Weighted clusters for the spin-1 bilinear-biquadratic model on the triangular lattice, b = −0.5

Spins 1 sit on the infinite triangular lattice. Its 2D cell has one site (A), and A(1,0) is A shifted by (1,0) cells. Each cell's three bonds are equivalent, with J = 1: A–A(1,0), A–A(0,1), A–A(1,−1).
H = Σ J [Sᵢ·Sⱼ + b (Sᵢ·Sⱼ)²] counts each bond once, with b = −0.5 and ħ = 1. Bound the ground-state energy per site, e.

Bounds are rounded outwards (lower ones down, upper ones up), and a tiny safety margin can shift even round values. Unless stated otherwise, gaps and percentages come from the printed numbers.

Let c be the mean of ⟨S·S⟩ over the bonds and q that of ⟨(S·S)²⟩ over the bonds. Then e = 3c − 1.5 q. One bond has S·S = −2, −1, 1 at total spin 0, 1, 2, with levels −4, −1.5, 0.5. Term by term, e ≥ −3 × 4 = −12.0000.

Any state bounds e from above. These repeat a unit along the given cell vectors, perhaps with commuting or disjoint gates on top, so that interval arithmetic can evaluate them on the infinite lattice.
optimized unit | repeated by | e ≤
three unentangled spins | (1,1) (1,−2) | −3.9 + 10⁻⁶
one 10-site and one 8-site cluster | (4,−2) (1,4) | −4.2476
one 10-site and one 8-site cluster joined by five 3-site gates | (4,−2) (1,4) | −4.3629

For Anderson's cluster bound, spread one cell's total couplings, 3 for c and −1.5 for q, over the matching terms in a cluster, to make an operator W. Averaged over its symmetry copies, ⟨W⟩ = e in the ground state, so e ≥ λ for its lowest eigenvalue λ. The weights can be tuned, and other terms added with weights that cancel over equivalent places, since neither changes that average. These are six of 30 clusters tried with tuned weights, each the best trade-off of bound and simplicity in its size range, except II, picked as a weaker contrast:
I, a triangle: A, A(1,0), A(0,1)
II, a bond with two of its eight neighbours: A, A(1,0), A(0,−1), A(−1,1)
III, a triangle with two of its nine neighbours: A, A(1,0), A(0,1), A(1,1), A(1,−1)
IV, A with its six neighbours: A, A(1,0), A(−1,0), A(0,1), A(0,−1), A(1,−1), A(−1,1)
V, A with its six neighbours and one further site: A, A(−1,0), A(0,−1), A(−1,1), A(1,0), A(0,1), A(1,−1), A(−2,0)
VI, a bond with its eight neighbours: A, A(1,0), A(0,1), A(1,−1), A(−1,0), A(2,0), A(0,−1), A(1,1), A(−1,1), A(2,−1)

The table has certified lower bounds on e, with the number of free weights in brackets. The gap is from a row's best bound to the best trial state's energy, relative to 2.3629, that state's depth below the infinite-temperature energy −2.
cluster | sites | bonds | equal weights | tuned weights | added pair terms | added four-site terms | gap | seconds
I | 3 | 3 | −6.0001 | none free | none free | not run | 69% | <0.1
II | 4 | 3 | −7.7232 | none free | none free | none free | 142% | <0.1
III | 5 | 7 | −5.8233 | −5.3961 (6) | none free | −5.3950 (7) | 44% | 0.1
IV | 7 | 12 | −5.5332 | −4.8810 (2) | none free | none free | 22% | 0.2
V | 8 | 13 | −5.7788 | −4.8810 (14) | −4.8654 (26) | −4.8541 (79) | 21% | 28
VI | 10 | 19 | −5.4614 | −4.8287 (10) | −4.7918 (22) | not run | 18% | 16
On VI, tuned weights close 58% of the gap from −5.4614 and added pair terms 3.4%. The 3 sites of I beat the 4 of II by 1.7231.

Number the sites of VI from 1 to 10. Each row's terms share its weight evenly.
for | terms | equal weight | mean in a ground state of that W | tuned weight
c | 1–2 | 3/19 | −0.928 | 0.28
c | 1–3, 1–4, 2–3, 2–4 | 12/19 | −0.295 | 1.14
c | 1–5, 2–6 | 6/19 | −0.191 | 0.25
c | 1–7, 1–9, 2–8, 2–10 | 12/19 | −0.338 | 0.63
c | 3–8, 3–9, 4–7, 4–10 | 12/19 | −1.059 | 0.33
c | 5–7, 5–9, 6–8, 6–10 | 12/19 | −1.194 | 0.37
q | 1–2 | −3/38 | 2.603 | −0.33
q | 1–3, 1–4, 2–3, 2–4 | −6/19 | 1.948 | −0.39
q | 1–5, 2–6 | −3/19 | 1.862 | −0.32
q | 1–7, 1–9, 2–8, 2–10 | −6/19 | 2.039 | −0.59
q | 3–8, 3–9, 4–7, 4–10 | −6/19 | 2.580 | 0.01
q | 5–7, 5–9, 6–8, 6–10 | −6/19 | 2.717 | 0.12
Equal weights let c be −1.194 on 5–7 but −0.191 on the equivalent 1–5. Tuning gives these two terms the weights 0.093 and 0.13, and both means become −0.543 in a mixture of the tuned W's lowest states. For total Sᶻ = 0, 1, 2, 3, 4, W's lowest levels are −4.8300, −4.8300, −4.8300, −4.8229, −4.8028, and no other sector goes below the least of them. With these rounded weights, interval Cholesky factorization proves W ≥ −4.8301, so e ≥ −4.8301. The table's −4.8287 comes from a separate certificate, with the weights tuned to seven decimals.

That optimum still tells apart operators that the lattice makes equivalent. Added terms equalize the sets (a), (b) and (c) in turn, each the best of up to four tried, using eight of the twelve further free weights.
set | added terms | mean just before its turn | weight
(a) | (S·S)² on 1–6, 2–5 | 1.579 | −0.143
(a) | (S·S)² on 3–7, 3–10, 4–8, 4–9 | 1.770 | 0.029
(a) | (S·S)² on 7–10, 8–9 | 1.955 | 0.114
(b) | S·S on 1–8, 1–10, 2–7, 2–9 | 0.423 | −0.264
(b) | S·S on 3–4 | 0.477 | 0.07
(b) | S·S on 3–5, 3–6, 4–5, 4–6 | 0.489 | 0.191
(b) | S·S on 7–9, 8–10 | 0.515 | 0.003
(c) | (S·S)² on 1–8, 1–10, 2–7, 2–9 | 1.364 | −0.321
(c) | (S·S)² on 3–4 | 1.428 | 0.092
(c) | (S·S)² on 3–5, 3–6, 4–5, 4–6 | 1.452 | 0.25
(c) | (S·S)² on 7–9, 8–10 | 1.437 | −0.021
The twelve earlier weights are now 0.429, 0.998, 0.304, 0.681, 0.214, 0.374, −0.215, −0.549, −0.315, −0.524, −0.003, 0.106. With this rounding, W ≥ −4.7965, so e ≥ −4.7965, a gain of 0.0336. With unrounded weights, the three steps bring 47%, 9% and 45% of the gain (101% in all, owing to rounding). The table's −4.7918 comes from a separate certificate, with all 22 free weights tuned to seven decimals.

The best lower bound is the table's entry for VI with added pair terms, whose certificate isn't printed. So −4.7918 ≤ e ≤ −4.3629, which is 0.4629 to 0.8918 below the unentangled state's −3.9. Diagonalizing 12 sites with periods (3,0) (2,−4) gives an uncertified −4.7357.
uncertified mean | optimum of cluster VI | best trial state | difference × coefficient in e
c | −0.5360 | −0.4977 | 0.1149
q | 2.1225 | 1.9133 | 0.3138
The last column adds up to 0.4287, which differs from cluster VI's gap of 0.4289 owing to rounding.

Retuning cluster V, without added terms, at other values of b gives these bounds, beside its uncertified means:
b | e ≥ | c | q
−1.1 | −8.8729 | −0.47 | 2.26
−0.9 | −7.5242 | −0.49 | 2.24
−0.7 | −6.1902 | −0.52 | 2.21
−0.3 | −3.6273 | −0.61 | 2.00
−0.1 | −2.5280 | −0.67 | 1.70
0.3 | −0.7006 | −0.65 | 1.39
Used as a trial state at another b, the original ground state has energy e + (3q)(b + 0.5), which can't be below that row's bound. Since e ≤ −4.3629, b = −0.1 gives q ≥ (−2.5280 + 4.3629)/1.2 ≥ 1.529 and b = −1.1 gives q ≤ (−8.8729 + 4.3629)/(−1.8) ≤ 2.506.